Free energy of the spin-½ Heisenberg ferromagnet in a field on the bow-tie lattice at T = 6

The infinite bow-tie lattice has sites A and B in each cell (x,y). The bonds are A–A(1,0), A–B, A–B(−1,0), A–B(0,−1), A–B(−1,−1) and their translates, where a bare letter means cell 0. Each site has Pauli matrices σ = (X, Y, Z), and H is the sum of −σᵢ·σⱼ over bonds and −4 Zᵢ over sites. Bound f = −T ln tr e^(−H/T) per site.

Bounds are rounded outwards (lower ones down, upper ones up). Gaps and their scale Δ come from the printed numbers, and Δ is rounded up.

Cover the lattice with copies of a tile of N sites. The product of their Gibbs states gives Nf ≤ −T ln tr e^(−H_tile/T) + ⟨cut bonds⟩ (Gibbs–Bogoliubov). For a lower bound, put bonds related by H's symmetries in one class, and divide each coupling in the tile by the share of its class that the tiles keep. H is then the mean of that tiling's symmetric images, and as f is concave in H, Nf is at least the scaled tile's free energy.

The tile 1 = A, 2 = B has these levels, with Sᶻ = ΣZᵢ/2.
total spin 0: 3
total spin 1: −1
These are without the field, which adds −8 Sᶻ.
The trace is e^(3/2) + e^(1/6) + e^(−1/2) + e^(−7/6) ≈ 6.5810, and the cut bonds add −1.6062, so f ≤ −6.4556. It lacks a class of bond, and so gives no lower bound.

The tile 1 = B(0,−1), 2 = A, 3 = B, 4 = A(1,0), repeated by (2,0) and (1,1), has these levels.
total spin 0: 3, 7
total spin 1: −1, 3 (×2)
total spin 2: −5
These are without the field, which adds −8 Sᶻ.
The trace is e^(7/2) + e^(13/6) + e^(3/2) + 3e^(5/6) + e^(1/6) + … ≈ 57.939, and the cut bonds add −2.5576, so f ≤ −6.7284. Scaling 1–2, 2–3, 1–4, 2–4, 3–4 by 2 makes the trace e^(13/3) + e^(3) + 2e^(5/3) + 4e^(1/3) + 5e^(−1) + 3e^(−7/3) ≈ 114.585, so f ≥ −7.1120.

The tile 1 = B(0,−1), 2 = A(−1,0), 3 = B(−1,0), 4 = A, 5 = B, 6 = A(1,0), repeated by (3,0) and (1,1), has these levels.
total spin 0: 0, 2, 6 (×2), 10
total spin 1: −4, −2, 2 (×3), 4, 6 (×2), 8
total spin 2: −6, −4, −2, 0, 4
total spin 3: −8
These are without the field, which adds −8 Sᶻ.
The trace is e^(16/3) + e^(4) + e^(11/3) + e^(10/3) + e^(3) + … ≈ 467.17, and the cut bonds add −3.5718, so f ≤ −6.7419. Scaling 2–3, 1–4, 3–4, 4–5, 1–6, 5–6 by 2 and 2–4, 4–6 by 3/2 makes the trace e^(13/2) + e^(31/6) + e^(4.58) + 2e^(23/6) + e^(3.26) + … ≈ 1200.2, so f ≥ −7.0903.

These are the bounds from the most compact tiles found, with times that leave out that search.
N | bonds kept | f ≥ | f ≤ | time
2 | 1 of 5 | – | −6.4556 | 0.02 s
4 | 5 of 10 | −7.1120 | −6.7284 | 0.02 s
6 | 8 of 15 | −7.0903 | −6.7419 | 0.04 s
8 | 12 of 20 | −7.0552 | −6.7908 | 0.08 s
10 | 16 of 25 | −7.0407 | −6.8058 | 0.3 s
12 | 20 of 30 | −7.0332 | −6.8208 | 5 s

Now order the sites by y, then x, then letter. Give each a shield, a few earlier sites, and let h be its bonds to earlier sites plus its field. By strong subadditivity, f is at least the mean over sites of ⟨h⟩ − T[S(site and shield) − S(shield)]. Each term alone is at least −T ln λmax(R), where R is e^(−h/T) traced over the site.
A has the earlier neighbours B(−1,0), A(−1,0), B(0,−1), B(−1,−1), and R spans 2.207 to 4.214. Its shield then grows by B(1,−1).
B has the earlier neighbour A, and R has eigenvalues 2.317, 2.776. Its shield then grows by B(−1,0), B(1,−1), B(0,−1), B(2,−1).
So −3 ln(4.214 × 2.776) gives f ≥ −7.38. The Markov entropy decomposition instead minimizes that mean over density matrices that agree wherever their images under H's symmetries overlap, with shields grown to k sites. Its gap to the best tiling's f ≤ −6.8208 is given relative to Δ = 2.80, the most that the best lower bound lets f lie below −T ln 2.
k | unknown averages | f ≥ | gap/Δ | time
1 | 124 | −7.0144 | 6.9% | 0.5 s
2 | 124 | −6.9923 | 6.1% | 0.3 s
3 | 145 | −6.9842 | 5.8% | 0.3 s
4 | 196 | −6.9669 | 5.2% | 0.4 s
5 | 867 | −6.9547 | 4.8% | 7 s

These are some uncertified averages in the density matrices that attain those bounds.
average | k = 1 | k = 2 | k = 5
⟨XX⟩ on A, A(1,0) | 0.066 | 0.071 | 0.055
⟨ZZ⟩ on A, A(1,0) | 0.721 | 0.729 | 0.749
⟨XX⟩ on A, B | 0.084 | 0.069 | 0.053
⟨ZZ⟩ on A, B | 0.682 | 0.692 | 0.711
⟨Z⟩ on A | 0.838 | 0.844 | 0.858
⟨Z⟩ on B | 0.787 | 0.797 | 0.812
⟨ZZ⟩ on B(−1,0), B(0,−1) | 0.656 | 0.677 | 0.661
⟨ZZ⟩ on B(−1,0), B(−1,−1) | 0.655 | 0.675 | 0.662
⟨ZZ⟩ on A(−1,0), B(0,−1) | 0.694 | 0.697 | 0.700

For comparison, the high-temperature series −T ln 2 − (47/4)T⁻¹ − (81/2)T⁻² − (2293/24)T⁻³ is no bound. It is set beside the bounds on f here.
T | k = 4 ≥ | tiles ≤ | series
24 | −17.214 | −17.148 | −17.202
12 | −9.624 | −9.498 | −9.633
6 | −6.967 | −6.820 | −7.685
3 | −6.530 | −6.488 | −14.035
3/2 | −6.501 | −6.498 | −55.182